Counting the bound states of the well e^(−r) − r²e^(−3r)

In the continuum in three dimensions, H = −∇² + V(r) (ħ = 1, mass ½), with V(r) = −120(e^(−r) − r²e^(−3r)). For E = 0, −9 and −24, limit the number N(ℓ) of levels below E with angular momentum ℓ, and the total Σ(2ℓ + 1)N(ℓ).

Limits and their constants are rounded outwards to the digits shown (lower ones down, upper ones up), before being turned into whole counts. The tables' limits and the percentages come from the printed numbers.

In t = ln r, N(ℓ) counts the levels of −d²/dt² − q below −λ², where λ = ℓ + ½ and q = r²(E − V). At E = 0, q = 120r²e^(−r) − 120r⁴e^(−3r), which peaks at r ≈ 2.2. As q ≤ 60.57 ≤ 8.5², only ℓ ≤ 7 can count (Hardy). Each nodal interval needs its own share of ∫q₊^p dt, where q₊ = max(q, 0) (Bargmann for p = 1, otherwise Glaser–Martin–Grosse–Thirring):
∫q₊ dt = 1000/9 ≈ 111.11, times 1/2, gives N ≤ 55.56/λ
∫q₊² dt = 1490225/324 ≈ 4599.5, times 3/16, gives N ≤ 862.4/λ³
∫q₊⁴ dt ≈ 1.1642×10⁷, times 945/8192, gives N ≤ 1343000/λ⁷
∫√q₊ dt ≈ 21.189, times 2/π, gives N ≤ 13.49, as V is monotonic (Calogero–Cohn)
Solvable wells in t, with y ∝ r^b, give both limits. Morse's c + A(2y − y²) has ⌈(√A − √(λ² − c))/|b| − ½⌉ levels. Pöschl and Teller's c + Ay/(1 + y)² has ⌈(√(A + b²/4) − 2√(λ² − c))/b − ½⌉ levels. A negative count means none. Interval arithmetic proves:
(a) Aimed at ℓ = 5, y = (r/2.2)^(2/3) allows q ≥ −61.78 + 120(2y − y²), so N ≥ ⌈15.931 − 3√(λ² + 61.78)/2⌉.
(b) Aimed at ℓ = 0, y = r/2.5 allows q ≥ −5.71 + 59(2y − y²), so N ≥ ⌈7.181 − √(λ² + 5.71)⌉.
(c) Aimed at ℓ = 5, y = (r/2)^(5/2) allows q ≤ 13.03 + 204y/(1 + y)², so N ≤ ⌈5.235 − 4√(λ² − 13.03)/5⌉ for λ² > 13.03.
(d) Aimed at ℓ = 0, y = (r/1.7)² allows q ≤ 0.08 + 292y/(1 + y)², so N ≤ ⌈8.059 − √(λ² − 0.08)⌉.
The table has the three integral limits that depend on λ, which are to be rounded down, and the lettered ones, which are to be rounded up. Then come the range that all the limits prove, Calogero and Cohn's included, and the true N from a validated node count.
ℓ | p=1 | p=2 | p=4 | (a) | (b) | (c) | (d) | proved | N
0 | 111.2 | 6900 | 172000000 | 4.11 | 4.73 | none | 7.65 | 5–8 | 6
1 | 37.1 | 256 | 78700 | 3.92 | 4.35 | none | 6.59 | 5–7 | 6
2 | 22.3 | 55.2 | 2210 | 3.55 | 3.72 | none | 5.58 | 4–6 | 5
3 | 15.9 | 20.2 | 209 | 3.02 | 2.94 | none | 4.58 | 4–5 | 4
4 | 12.4 | 9.47 | 35.95 | 2.34 | 2.08 | 3.09 | 3.57 | 3–4 | 3
5 | 10.2 | 5.19 | 8.83 | 1.54 | 1.18 | 1.92 | 2.57 | 2 | 2
6 | 8.55 | 3.15 | 2.74 | 0.63 | 0.25 | 0.92 | 1.57 | 1 | 1
7 | 7.41 | 2.05 | 1.01 | −0.37 | −0.70 | −0.02 | 0.57 | 0 | 0
The total, 139, is bracketed by 5 + 15 + 20 + 28 + 27 + 22 + 13 = 130 and 8 + 21 + 30 + 35 + 36 + 22 + 13 = 165. For ℓ ≤ 7, Bargmann alone allows 864, and all the integrals 385. Numerically, as λ rises from ½, N drops at λ ≈ 1.795, 2.977, 4.088, 5.161, 6.215 and 7.269. These have Σλ ≈ 27.505 and Σλ³ ≈ 862.10, which are 50% and 99.97% of their Lieb–Thirring limits, 55.56 and 862.4.

At E = −9, q = 3r²(−3 + 40e^(−r) − 40r²e^(−3r)), which peaks at r ≈ 1.4 and vanishes at 2.55. As q ≤ 33.46 ≤ 6.5², only ℓ ≤ 5 can count. The integrals are about 49.063, 1143.1, 897220 and 12.440, so N ≤ 24.54/λ, 214.34/λ³, 103600/λ⁷ and 7.92.
(a) Aimed at ℓ = 4, y = r/1.4 allows q ≥ −17.7 + 51(2y − y²), so N ≥ ⌈6.641 − √(λ² + 17.7)⌉.
(b) Aimed at ℓ = 0, y = (r/1.4)^(5/4) allows q ≥ −2.67 + 35(2y − y²), so N ≥ ⌈4.232 − 4√(λ² + 2.67)/5⌉.
(c) Aimed at ℓ = 4, y = (r/1.3)³ allows q ≤ 9.9 + 100y/(1 + y)², so N ≤ ⌈2.871 − 2√(λ² − 9.9)/3⌉ for λ² > 9.9.
(d) Aimed at ℓ = 0, y = (r/1.2)² allows q ≤ 0.02 + 144y/(1 + y)², so N ≤ ⌈5.521 − √(λ² − 0.02)⌉.
ℓ | p=1 | p=2 | p=4 | (a) | (b) | (c) | (d) | proved | N
0 | 49.1 | 1720 | 13300000 | 2.40 | 2.86 | none | 5.05 | 3–6 | 4
1 | 16.4 | 63.6 | 6070 | 2.17 | 2.45 | none | 4.03 | 3–5 | 3
2 | 9.82 | 13.8 | 170 | 1.74 | 1.84 | none | 3.03 | 2–4 | 2
3 | 7.02 | 4.9992 | 16.2 | 1.16 | 1.14 | 1.85 | 2.03 | 2 | 2
4 | 5.46 | 2.36 | 2.78 | 0.48 | 0.40 | 0.73 | 1.03 | 1 | 1
5 | 4.47 | 1.29 | 0.69 | −0.29 | −0.36 | −0.13 | 0.03 | 0 | 0
The total, 46, is bracketed by 3 + 9 + 10 + 14 + 9 = 45 and 6 + 15 + 20 + 14 + 9 = 64.

At E = −24, q = 24r²(−1 + 5e^(−r) − 5r²e^(−3r)), which peaks at r ≈ 0.86 and vanishes at 1.49. As q ≤ 14.84 ≤ 4.5², only ℓ ≤ 3 can count. The integrals are about 20.216, 208.52, 32277 and 7.7653, so N ≤ 10.11/λ, 39.10/λ³, 3724/λ⁷ and 4.95.
(a) Aimed at ℓ = 2, y = (r/0.86)^(5/4) allows q ≥ −3.18 + 18(2y − y²), so N ≥ ⌈2.894 − 4√(λ² + 3.18)/5⌉.
(b) Aimed at ℓ = 0, y = (r/0.91)^(3/2) allows q ≥ −0.17 + 14(2y − y²), so N ≥ ⌈1.994 − 2√(λ² + 0.17)/3⌉.
(c) Aimed at ℓ = 2, y = (r/0.78)³ allows q ≤ 2.87 + 52y/(1 + y)², so N ≤ ⌈1.956 − 2√(λ² − 2.87)/3⌉ for λ² > 2.87.
(d) Aimed at ℓ = 0, y = (r/0.65)^(5/2) allows q ≤ 0.16 + 76y/(1 + y)², so N ≤ ⌈3.023 − 4√(λ² − 0.16)/5⌉.
ℓ | p=1 | p=2 | p=4 | (a) | (b) | (c) | (d) | proved | N
0 | 20.3 | 313 | 477000 | 1.41 | 1.56 | none | 2.79 | 2–3 | 2
1 | 6.74 | 11.6 | 218 | 1.02 | 0.95 | none | 1.87 | 2 | 2
2 | 4.05 | 2.51 | 6.11 | 0.43 | 0.30 | 0.74 | 1.05 | 1 | 1
3 | 2.89 | 0.92 | 0.58 | −0.25 | −0.36 | −0.08 | 0.25 | 0 | 0
The total, 13, is bracketed by 2 + 6 + 5 = 13 and 3 + 6 + 5 = 14.